Two electrons in a plane and a fixed charge of −0.5 in a trap: a lower bound from the local energy, built term by term

Electrons 1 and 2 move in the xy plane around a fixed centre of charge −0.5. Their distances from it are a and b, and from each other u, and ∇ acts on the coordinates of both. A harmonic trap of frequency 0.6 pulls both towards the centre. E is the ground-state energy. In atomic units
  H = −∇²/2 + V, with V = 1/(2a) + 1/(2b) + 1/u + 9a²/50 + 9b²/50.
A large variational calculation gives E ≈ 2.873227 (computed). The task is to prove a lower bound without a basis set.

Use Hylleraas's coordinates s = a + b, t = a − b and u. Let p = ab, and let c = (a² + b² − u²)/(2ab) be the cosine of the angle at the centre. So V = 1/u + s/(2p) + 9s²/100 + 9t²/100, and the configurations are |t| ≤ u ≤ s. The lowest state is unique and has no nodes, so it is a function of s, t and u that is even in t. With Δ = ∇²,
  |∇s|² = 2, |∇t|² = 2, |∇u|² = 2, ∇s·∇t = 0, ∇s·∇u = s(1 − c)/u, ∇t·∇u = t(1 + c)/u, Δs = s/p, Δt = −t/p, Δu = 2/u.

The local energy of φ = exp(−S) is
  W = Hφ/φ = V + ΔS/2 − |∇S|²/2.
For any state ψ of this form, integration by parts gives ⟨ψ|H − W|ψ⟩ = ∫|∇ψ − ψ∇φ/φ|²/2 ≥ 0, so E ≥ inf W (Barta's inequality). Here S must be finite inside the region. It may have cusps, but no kink across a surface, which would add a delta function to W. W is concave in the coefficients of S, so optimizing them is a convex problem with one constraint for each configuration, and only a few constraints are active. Adding a multiple of f to S changes W at the rate Δf/2 − ∇S·∇f. It can raise the best bound by at most its coefficient times the sum of these rates, weighted by the active constraints' Lagrange multipliers. Limits are for ε → 0⁺. Where W diverges, the constraint is that its leading coefficient is not negative, and the rates are those of that coefficient. The rates use the printed coefficients. Multipliers and optimized values are only computed. The multipliers add up to 1, apart from those where W diverges, and negligible ones are left out. “Proved” means that W ≥ the bound, with its denominators cleared, was verified rigorously for all configurations by Bernstein subdivision. Proved bounds are rounded down, and the gaps and their percentages come from the bounds and E as printed.

Start with S = αs + βu + γ(a² + b²), for which
  W = (β + 1)/u + 4γ − β² + (α + 1)s/(2p) + 9s²/100 + 9t²/100 − (α + γa + γb)² − (γa − γb)² − βs(1 − c)(α + γa + γb)/u − βt(1 + c)(γa − γb)/u.
With γ = 0.3, β = −0.3 and α = −0.2, E ≥ 2.58 is proved, which leaves a gap of 0.29 to the computed E.
At the optimum, the active constraints are:
  (1) s = 2.82, t = 0, u = 2.37 (114° apart as seen from the centre): multiplier 1
  (2) s = 1/ε, t = 0, u = 1/ε (both far away, in line on opposite sides of the centre): ε²W → 0.09 − γ², multiplier 3.3
Constraint (1) lies on t = 0, where
  W = −β²(s² − u²)/s² + 2(α + 1)/s + (β + 1)/u + 4γ + 9s²/100 − (α + βu/s + γs)².

Each new term comes from a scan of simple ones, with constants sized from the variational wave function. Every candidate in turn is added, with all the coefficients roughly optimized, and one is picked by how much of the gap it closes, with a penalty for a long Δf. The other candidates shown are sampled afterwards, favouring those that gain, but leaving out any that beat it or nearly tie. Pairs of the candidates shown are tried too, though some may be skipped. A pair is kept only if it looks clearly better than those tried that include the term picked and have no tiny coefficient. The search also tries dropping a term that it added earlier, or changing any constant in it. These tries are reported only when they are adopted.

Round 1. About 100 candidates are tried for a term δf, including these:
  f = u²/(10 + s), Δf = 8/(10 + s) − 4s(1 − c)/(10 + s)² − su²/(p(10 + s)²) + 4u²/(10 + s)³.
  f = a²/(2 + a) + b²/(2 + b), Δf = 4/(2 + a) − 5a/(2 + a)² + 2a²/(2 + a)³ + 4/(2 + b) − 5b/(2 + b)² + 2b²/(2 + b)³.
  f = ln(3 + u), Δf = 2/(u(3 + u)) − 2/(3 + u)².
  f = t²u/(1 + s)³, Δf = 2t²(3 + 2c)/(u(1 + s)³) + 4u/(1 + s)³ − 2t²u/(p(1 + s)³) + 6st²(c − 1)/(u(1 + s)⁴) − 3st²u/(p(1 + s)⁴) + 24t²u/(1 + s)⁵.
  f = t²/(2 + s + u), Δf = 4/(2 + s + u) − 2t²/(p(2 + s + u)) − 2t²(3 + 2c)/(u(2 + s + u)²) − st²/(p(2 + s + u)²) + 4st²(1 − c)/(u(2 + s + u)³) + 8t²/(2 + s + u)³.
One more from the sample is left out, because its weighted sum of rates is unreliable.
With all the coefficients optimized again:
  f | rates at (1), (2) | weighted sum | best δ | bound
  u²/(10 + s) | 0.092, 0 | 0.092 | 0.77 | 2.670
  a²/(2 + a) + b²/(2 + b) | 0.15, 0 | 0.15 | 0.96 | 2.748
  ln(3 + u) | −0.047, 0 | −0.047 | −3.4 | 2.699
  t²u/(1 + s)³ | 0.085, 0 | 0.085 | 0.87 | 2.669
  t²/(2 + s + u) | 0.28, 0 | 0.28 | 0.37 | 2.691
Keep a²/(2 + a) + b²/(2 + b), so that S = αs + βu + γ(a² + b²) + δ(a²/(2 + a) + b²/(2 + b)).
With δ = 1, γ = 0.28, β = −0.26 and α = −0.93, E ≥ 2.743 is proved, which leaves a gap of 0.13.
At the optimum, the active constraints are:
  (1) s = 2.49, t = 1.26, u = 2.49 (in line on opposite sides of the centre): multiplier 0.45
  (2) s = 4.7, t = 0.1, u = 2.5 (64° apart as seen from the centre): multiplier 0.3
  (3) s = 2.6, t = 0.2, u = 2.6 (in line on opposite sides of the centre): multiplier 0.25

Round 2. About 90 candidates are tried for a term ηf, including these:
  f = ln(1 + u), Δf = 2/(u(1 + u)) − 2/(1 + u)².
  f = u²/(3 + s²), Δf = 8/(3 + s²) − 8s²(1 − c)/(3 + s²)² − 4u²/(3 + s²)² − 2s²u²/(p(3 + s²)²) + 16s²u²/(3 + s²)³.
  f = ln(30 + u²), Δf = 8/(30 + u²) − 8u²/(30 + u²)².
  f = u²/(30 + s²), Δf = 8/(30 + s²) − 8s²(1 − c)/(30 + s²)² − 4u²/(30 + s²)² − 2s²u²/(p(30 + s²)²) + 16s²u²/(30 + s²)³.
With all the coefficients optimized again:
  f | rates at (1), (2), (3) | weighted sum | best η | bound
  ln(1 + u) | −0.014, −0.18, −0.065 | −0.077 | −0.95 | 2.803
  u²/(3 + s²) | −0.33, 0.14, −0.25 | −0.17 | −0.22 | 2.773
  ln(30 + u²) | 0.069, −0.0094, 0.041 | 0.038 | 1.9 | 2.795
  u²/(30 + s²) | 0.026, 0.027, 0.0068 | 0.022 | 0.70 | 2.756
Keep ln(1 + u), so that S = αs + βu + γ(a² + b²) + δ(a²/(2 + a) + b²/(2 + b)) + η ln(1 + u).
With η = −0.9, δ = 0.8, γ = 0.29, β = −0.06 and α = −0.8, E ≥ 2.801 is proved, which leaves a gap of 0.072.
At the optimum, the active constraints are:
  (1) s = 3.34, t = 0, u = 3.34 (in line on opposite sides of the centre): multiplier 0.36
  (2) s = 4.67, t = 0, u = 3.13 (84° apart as seen from the centre): multiplier 0.35
  (3) s = 1.44, t = 0, u = 1.44 (in line on opposite sides of the centre): multiplier 0.29
  (4) s = 2 + ε, t = 0, u = ε (electrons 1 and 2 together): εW → β + η + 1, multiplier 0.011
Constraint (1) lies on s = u, t = 0, where
  W = (2α + β + 3)/u + 4γ + 9u²/100 + η/(u(1 + u)) − η/(1 + u)² + 4δ/(2 + 0.5u) − 5δu/(2(2 + 0.5u)²) + δu²/(2(2 + 0.5u)³) − (α + β + γu + η/(1 + u) + δu/(2 + 0.5u) − 0.25δu²/(2 + 0.5u)²)².

Round 3. About 90 candidates are tried for a term ζf, including these:
  f = t²/(10 + s)², Δf = 4/(10 + s)² − 2t²/(p(10 + s)²) − 2st²/(p(10 + s)³) + 12t²/(10 + s)⁴.
  f = t²/(1 + u)², Δf = 4/(1 + u)² − 2t²/(p(1 + u)²) − 4t²(3 + 2c)/(u(1 + u)³) + 12t²/(1 + u)⁴.
  f = t⁴/(1 + s)⁴, Δf = 24t²/(1 + s)⁴ − 4t⁴/(p(1 + s)⁴) − 4st⁴/(p(1 + s)⁵) + 40t⁴/(1 + s)⁶.
  f = u²/(10 + u), Δf = 8/(10 + u) − 10u/(10 + u)² + 4u²/(10 + u)³.
With all the coefficients optimized again:
  f | rates at (1), (2), (3), (4) | weighted sum | best ζ | bound
  t²/(10 + s)² | 0.011, 0.0093, 0.015, 0 | 0.012 | 1.5 | 2.819
  t²/(1 + u)² | 0.11, 0.12, 0.34, 0 | 0.18 | 0.19 | 2.824
  t⁴/(1 + s)⁴ | 0, 0, 0, 0 | 0 | no gain (meaning under about 1% of what is left to gain)
  u²/(10 + u) | −0.191, −0.211, 0.507, 0 | 0.0044 | no gain
Keep t²/(1 + u)², so that S = αs + βu + γ(a² + b²) + δ(a²/(2 + a) + b²/(2 + b)) + η ln(1 + u) + ζt²/(1 + u)².
With ζ = 0.2, η = −0.93, δ = 0.8, γ = 0.286, β = −0.07 and α = −0.777, E ≥ 2.822 is proved, which leaves a gap of 0.051.
At the optimum, the active constraints are:
  (1) s = 2.66, t = 1.18, u = 2.66 (in line on opposite sides of the centre): multiplier 0.684
  (2) s = 4.5, t = 0, u = 3 (84° apart as seen from the centre): multiplier 0.31
  (3) s = 6.1, t = 1.2, u = 1.2 (in line on the same side of the centre): multiplier 0.006
  (4) s = 2 + ε, t = 0, u = ε (electrons 1 and 2 together): εW → β + η + 1, multiplier 0.092

Round 4. About 90 candidates are tried for a term κf, including these:
  f = u³/s², Δf = 6u(1 + 2c)/s² + 12u³/s⁴ − 2u³/(s²p).
  f = t²/(10 + u²), Δf = 4/(10 + u²) − 2t²/(p(10 + u²)) − 8t²(2 + c)/(10 + u²)² + 16t²u²/(10 + u²)³.
  f = u²/(1 + s)², Δf = 8/(1 + s)² − 8s(1 − c)/(1 + s)³ − 2su²/(p(1 + s)³) + 12u²/(1 + s)⁴.
  f = u³/(1 + s)³, Δf = 18u/(1 + s)³ − 18su(1 − c)/(1 + s)⁴ − 3su³/(p(1 + s)⁴) + 24u³/(1 + s)⁵.
  f = u²/(10 + s)², Δf = 8/(10 + s)² − 8s(1 − c)/(10 + s)³ − 2su²/(p(10 + s)³) + 12u²/(10 + s)⁴.
With all the coefficients optimized again:
  f | rates at (1), (2), (3), (4) | weighted sum | best κ | bound
  u³/s² | −1.0, 0.57, 0.36, 0 | −0.51 | −0.021 | 2.832
  t²/(10 + u²) | −0.0700, 0.105, 0.0669, 0 | −0.015 | no gain
  u²/(1 + s)² | −0.20, 0.069, 0.11, 0 | −0.11 | −0.20 | 2.843
  u³/(1 + s)³ | −0.20, 0.087, 0.039, 0 | −0.11 | −0.15 | 2.836
  u²/(10 + s)² | 0.0027, −0.0025, 0.019, 0 | 0.0012 | no gain
Keep u²/(1 + s)², so that S = αs + βu + γ(a² + b²) + δ(a²/(2 + a) + b²/(2 + b)) + η ln(1 + u) + ζt²/(1 + u)² + κu²/(1 + s)².
With κ = −0.2, ζ = 0.24, η = −0.98, δ = 0.7, γ = 0.299, β = −0.02 and α = −0.78, E ≥ 2.841 is proved, which leaves a gap of 0.032.
At the optimum, the active constraints are:
  (1) s = 3.69, t = 1.14, u = 2.95 (102° apart as seen from the centre): multiplier 0.69
  (2) s = 2.47, t = 1.21, u = 2.32 (134° apart as seen from the centre): multiplier 0.26
  (3) s = 0.96, t = 0, u = 0.96 (in line on opposite sides of the centre): multiplier 0.05
  (4) s = 2 + ε, t = 0, u = ε (electrons 1 and 2 together): εW → β + η + 1, multiplier 0.058

Round 5. About 80 candidates are tried for a term νf, including these:
  f = u³/(1 + s)², Δf = 18u/(1 + s)² − 12su(1 − c)/(1 + s)³ − 2su³/(p(1 + s)³) + 12u³/(1 + s)⁴.
  f = t²u/s², Δf = 2t²(1 + 4c)/(s²u) + 4u/s² + 12t²u/s⁴ − 4t²u/(s²p).
  f = t²u/s, Δf = 2t²(2 + 3c)/(su) + 4u/s + 4t²u/s³ − 3t²u/(sp).
  f = u/(10 + s)², Δf = 2/(u(10 + s)²) − 4s(1 − c)/(u(10 + s)³) − 2su/(p(10 + s)³) + 12u/(10 + s)⁴.
  f = st²/(s² + t²), Δf = 4s(s⁴ − 7s²t² + 4t⁴)/((s² + t²)²(s² − t²)).
  f = u²/(30 + s²).
  f = ln(3 + t²), Δf = 4/(3 + t²) − 2t²/(p(3 + t²)) − 8t²/(3 + t²)².
With all the coefficients optimized again:
  f | rates at (1), (2), (3), (4) | weighted sum | best ν | bound
  u³/(1 + s)² | 0.17, 0.27, 1.4, 0 | 0.26 | 0.035 | 2.849
  t²u/s² | 0.114, −0.697, 2.08, 0 | 0.0014 | no gain
  t²u/s | 0.089, −1.6, 2, 0 | −0.25 | no gain
  u/(10 + s)² | −0.00148, −0.000880, 0.0142, 0.00694 | −0.00014 | no gain
  st²/(s² + t²) | −0.12, −0.92, 2.1, 0 | −0.22 | −0.025 | 2.846
  u²/(30 + s²) | −0.022, 0.056, 0.21, 0 | 0.0099 | 0.30 | 2.844
  ln(3 + t²) | −0.32, −0.66, 0.67, 0 | −0.36 | −0.0042 | 2.843
Keep u³/(1 + s)², so that S = αs + βu + γ(a² + b²) + δ(a²/(2 + a) + b²/(2 + b)) + η ln(1 + u) + ζt²/(1 + u)² + κu²/(1 + s)² + νu³/(1 + s)².
With ν = 0.035, κ = −0.3, ζ = 0.27, η = −0.95, δ = 0.72, γ = 0.294, β = −0.049 and α = −0.776, E ≥ 2.847 is proved, which leaves a gap of 0.026.

So far, S = −0.776s − 0.049u + 0.294(a² + b²) + 0.72(a²/(2 + a) + b²/(2 + b)) − 0.95 ln(1 + u) + 0.27t²/(1 + u)² − 0.3u²/(1 + s)² + 0.035u³/(1 + s)²
gives E ≥ 2.847. The gap is 8.9% of the first one. Optimized, all the terms give 2.849, and leaving out one that was added earlier would give:
  without a²/(2 + a) + b²/(2 + b): 2.760
  without ln(1 + u): 2.793
  without t²/(1 + u)²: 2.814
  without u²/(1 + s)²: 2.826

The search went further. Those steps are left out, as each gained little or was not proved, but they did lead to a better bound. The best one proved is E ≥ 2.849, which leaves a gap of 0.024, and comes from
  S = −0.796s − 0.055u + 0.3(a² + b²) + 0.68(a²/(2 + a) + b²/(2 + b)) − 0.94 ln(1 + u) + 0.27t²/(1 + u)² − 0.3u²/(1 + s)² + 0.04u³/(1 + s)² + 0.03(ln(1 + a²) + ln(1 + b²)).